The scattering parameter of the potential r/sinh(r) in two dimensions, |m| = 1, bounded by its Born series

In the continuum in two dimensions, H = −∇² + g v(r) (ħ = 1, mass ½), with v(r) = r/sinh(r). At zero energy and |m| = 1 the radial function R approaches r − a/r. How tightly do N Born terms confine a at g = 10 and g = −0.5, and what changes with |m| = 2?

Bounds are rounded outwards (lower ones down, upper ones up), as is the limit on the eigenvalues x, but coefficients in formulas go to the nearest. Percentages, except shares of μ, come from the printed numbers.

In the Born series a = m₀g − m₁g² + m₂g³ − …, each order inserts v and the zero-energy Green function min(r, s)/(2 max(r, s)) once more. Piecewise Taylor polynomials enclose these nested integrals in 1.0 s:

m₀ = ∫ r³ v dr/2 ≈ 24.10857
m₁ ≈ 22.13675, m₂ ≈ 25.00966, m₃ ≈ 29.41270, m₄ ≈ 34.93255, m₅ ≈ 41.59716, m₆ ≈ 49.56915

These are moments of a positive measure μ on the eigenvalues x of the Birman–Schwinger kernel K = √v (−∇²)⁻¹ √v, and a = ∫ g dμ/(1 + gx). Here Tr K ≈ 2.1036 and Tr K² ≈ 1.5761, which exceeds each x², so 0 < x < 1/0.79. For g > −0.79, Jensen's inequality for dμ shows that 24.1086g/(1 + 0.918211g) is below a for repulsion and above it for attraction. For x dμ it gives a ≤ 24.1086g − 22.1368g²/(1 + 1.12978g). For (1 − 0.79x)dμ, whose mean is (m₁ − 0.79m₂)/(m₀ − 0.79m₁) ≈ 0.359355, it gives a ≥ 9.24514g/(1 + 0.359355g) + 14.8634g/(1 + 100g/79). With m₀m₂ − m₁² ≈ 112.91, m₀m₃ − m₁m₂ ≈ 155.47 and m₁m₃ − m₂² ≈ 25.619, the two-point Gauss rule sharpens the first formula to (24.1086g + 11.0579g²)/(1 + 1.37688g + 0.226890g²). Decimals are shown rounded, while these formulas, the Born sums and the bounds use unrounded ones. The tables use such rules for N moments, fixing nodes at the ends of the range as needed (Radau, Lobatto), and gaps are relative to a as found by direct integration.

At g = 10 the series diverges, its radius being below m₀/m₁ ≈ 1.089:
N | Born sum | lower | upper | gap
1 | 241.1 | 17.6 | 242 | 566%
2 | −1973 | 23.6 | 79.1 | 140%
3 | 23040 | 31.0 | 61.1 | 76%
4 | −271100 | 35.9 | 53.0 | 43%
5 | 3222000 | 36.6 | 42.0 | 14%
6 | −3.837×10⁷ | 39.19 | 41.6 | 6.1%
7 | 4.573×10⁸ | 39.25 | 39.81 | 1.4%
Direct integration (uncertified) gives 39.64, so the upper bound has 78% of the slack at N = 4.

At g = −0.5 the sector has no bound state, since 0.5 < 0.79:
N | Born sum | lower | upper | gap
1 | −12.05 | −32.9 | −12.0 | 83%
2 | −17.59 | −27.2 | −22.2 | 20%
3 | −20.71 | −25.89 | −24.77 | 4.4%
4 | −22.55 | −25.50 | −25.224 | 1.1%
5 | −23.64 | −25.287 | −25.2513 | 0.14%
6 | −24.29 | −25.2556 | −25.253012 | 0.010%
7 | −24.68 | −25.253140 | −25.2530607 | 0.00031%
Direct integration (uncertified) gives −25.2530623, so the four-term sum misses by 11% and the Gauss rule by 0.12%.

With |m| = 2, R approaches r² − a/r²:
m₀ = ∫ r⁵ v dr/4 ≈ 360.1698
m₁ ≈ 64.93147, m₂ ≈ 21.10326, m₃ ≈ 8.007620
Now Tr K ≈ 1.0518 and Tr K² ≈ 0.22612, so 0 < x < 1/2.1. For g > −2.1, 277.486g/(1 + 0.0921062g) + 82.6839g/(1 + 10g/21) ≤ a ≤ 360.170g − 64.9315g²/(1 + 0.325008g). At g = 10 that is 1587 ≤ a ≤ 2074, around the integrated 1800, a gap of 27% instead of 76%. The Gauss rule (360.170g + 96.1596g²)/(1 + 0.447264g + 0.0220404g²) gives a ≥ 1721. Numerically, the largest x is 1/2.409 instead of 1/0.8389, and its share of μ 29% instead of 72%.